Is there a gap in a qubit chain with the move 101 ↔ 110?

Each site of an infinite chain has the states |0⟩, |1⟩, and H = Σhᵢ, where hᵢ acts on 3 consecutive sites as P₁ + 2P₂, with orthogonal projectors on
P₁: |101⟩ − |110⟩
P₂: |011⟩
Bound Δ, the infimum of the positive spectrum over all finite defects and domain walls between zero-energy states.

All bounds are rounded outwards (lower ones down, upper ones up). The percentage width comes from the printed bounds, as does the percentage after “at least”, which is rounded down.

The moves conserve the count N(1). Up to period 3, the repeating patterns on which no term acts are 0, 1 and 001.

Upper bounds. H maps a finite defect in such patterns only to other shapes and positions of it, and any positive level among these is at least Δ. A search of hundreds of defects for low levels gave these examples:
- …000 10100 111… and …000 11000 111… form a closed class, which stays in place. On it 2H = [[5,−1], [−1,9]]. Here the lowest level is (7 − √5)/2 ≤ 2.382.
- …000 111… cannot move. On it H = 2.
- …000 11 000… and …000 101 000… form a closed class, which stays in place. On it 2H = [[5,−1], [−1,1]]. Here the lowest level is (3 − √5)/2 ≤ 0.3820.
- …111 000… reaches more than 1000 shapes. Keeping 3, 10, 40, 200, 1000 of them, always adding the narrowest neighbour (widths up to 3, 5, 7, 10, 12), and minimizing ⟨H²⟩/⟨H⟩, which ignores zero modes, gives Δ ≤ 0.189, 0.16488, 0.164394, 0.164393, 0.164393.

On 4 sites, h₁+h₂ splits the strings on which it acts into connected classes:
0011 (and 1 more with this spectrum): 2
0101 0110: [[1,−1], [−1,5]]/2, characteristic polynomial x² − 3x + 1, eigenvalues (3 − √5)/2, (3 + √5)/2
1010 1100: [[1,−1], [−1,1]]/2, eigenvalues 0, 1
1011 1101 1110: [[5,−1,0], [−1,2,−1], [0,−1,1]]/2, characteristic polynomial 4x³ − 16x² + 15x − 2, eigenvalues 0.159, 1.18, 2.66

On 5 sites, h₁+h₂+h₃ has these classes:
00011 (and 3 more with this spectrum): 2
00101 00110 (and 1 more with this spectrum): [[1,−1], [−1,5]]/2, characteristic polynomial x² − 3x + 1, eigenvalues (3 − √5)/2, (3 + √5)/2
01011 01101 01110: [[5,−1,0], [−1,6,−1], [0,−1,5]]/2, eigenvalues 2, 5/2, 7/2
10100 11000: [[1,−1], [−1,1]]/2, eigenvalues 0, 1
10101 10110 11001 11010 11100: [[2,−1,−1,0,0], [−1,6,0,−1,0], [−1,0,1,0,0], [0,−1,0,2,−1], [0,0,0,−1,1]]/2, characteristic polynomial (4x² − 6x + 1)(4x³ − 18x² + 17x − 2), eigenvalues 0.137, (3 − √5)/4, 1.13, (3 + √5)/4, …
10111 11011 11101 11110: [[5,−1,0,0], [−1,6,−1,0], [0,−1,2,−1], [0,0,−1,1]]/2, characteristic polynomial 2x⁴ − 14x³ + 31x² − 23x + 3, eigenvalues 0.164, 1.20, 2.25, 3.39

Lower bounds. Let εₘ be the least nonzero level of m consecutive terms with open ends. Terms more than 2 apart commute, so their products are ≥ 0, and ‖h‖ ≤ 2. Squaring the block and adding its translates, as Knabe did, then gives Δ ≥ (mεₘ − 2² × 2)/(m − 2), which no length below makes positive. More flexibly, a semidefinite program makes Σᵢⱼhᵢhⱼ/(m − |i − j|) − γΣhᵢ/m + Y⊗1 − 1⊗Y ≥ 0 on the block, where Y acts on the excited states of m − 1 terms, within each class of strings that they connect. Over all translates Y cancels and only distant products are missing, so H² ≥ γH and Δ ≥ γ.
m | largest matrix | εₘ ≥ | in the class of | unknowns in Y | γ | seconds
3 | 5 | 0.1368 | 10101 | 12 | fails (≈ −0.44) | 0.03
4 | 9 | 0.1368 | 101010 | 42 | 0.1616 | 0.1
5 | 14 | 0.1368 | 1010100 | 127 | 0.1632 | 0.2
6 | 28 | 0.1368 | 10101000 | 399 | 0.164391 | 0.5
7 | 48 | 0.1368 | 101010000 | – | not run | 0.06
8 | 90 | 0.1368 | 1010100000 | – | not run | 0.1
9 | 165 | 0.1368 | 10101000000 | – | not run | 0.2

What mattered at m = 6. Each version of that inequality is limited by a worst block state (uncertified), whose products at distance 0, 1, … add up to about the best γ, in units of its energy. With Y = 0 it has 34, 8, 58, ≈0, ≈0, ≈0% of its energy on successive terms (averaged over degenerate states), whereas Y forces equal shares.
version | % of its energy in the leading parts of h | products by distance | γ
Y = 0 | P₁: 94, P₂: 6 | 1.059, −0.318, −0.918, ≈0, ≈0, ≈0 | none
no products beyond distance 2 | P₁: 95, P₂: 5 | 1.0536, −0.6100, −0.3959 | 0.0476
full | P₁: 87, P₂: 13 | 1.126, −1.060, 0.098, 0.0004, 0.0001, ≈0 | 0.164391

So 0.164391 ≤ Δ ≤ 0.164393, a width of 0.0012% of the upper bound. The level ε₉ ≤ 0.1369, with 35, 39, 26, ≈0, ≈0, ≈0, ≈0, ≈0, ≈0% of its energy on successive terms (averaged over its degenerate states), lies at least 16% below Δ: the ends put it inside the bulk gap.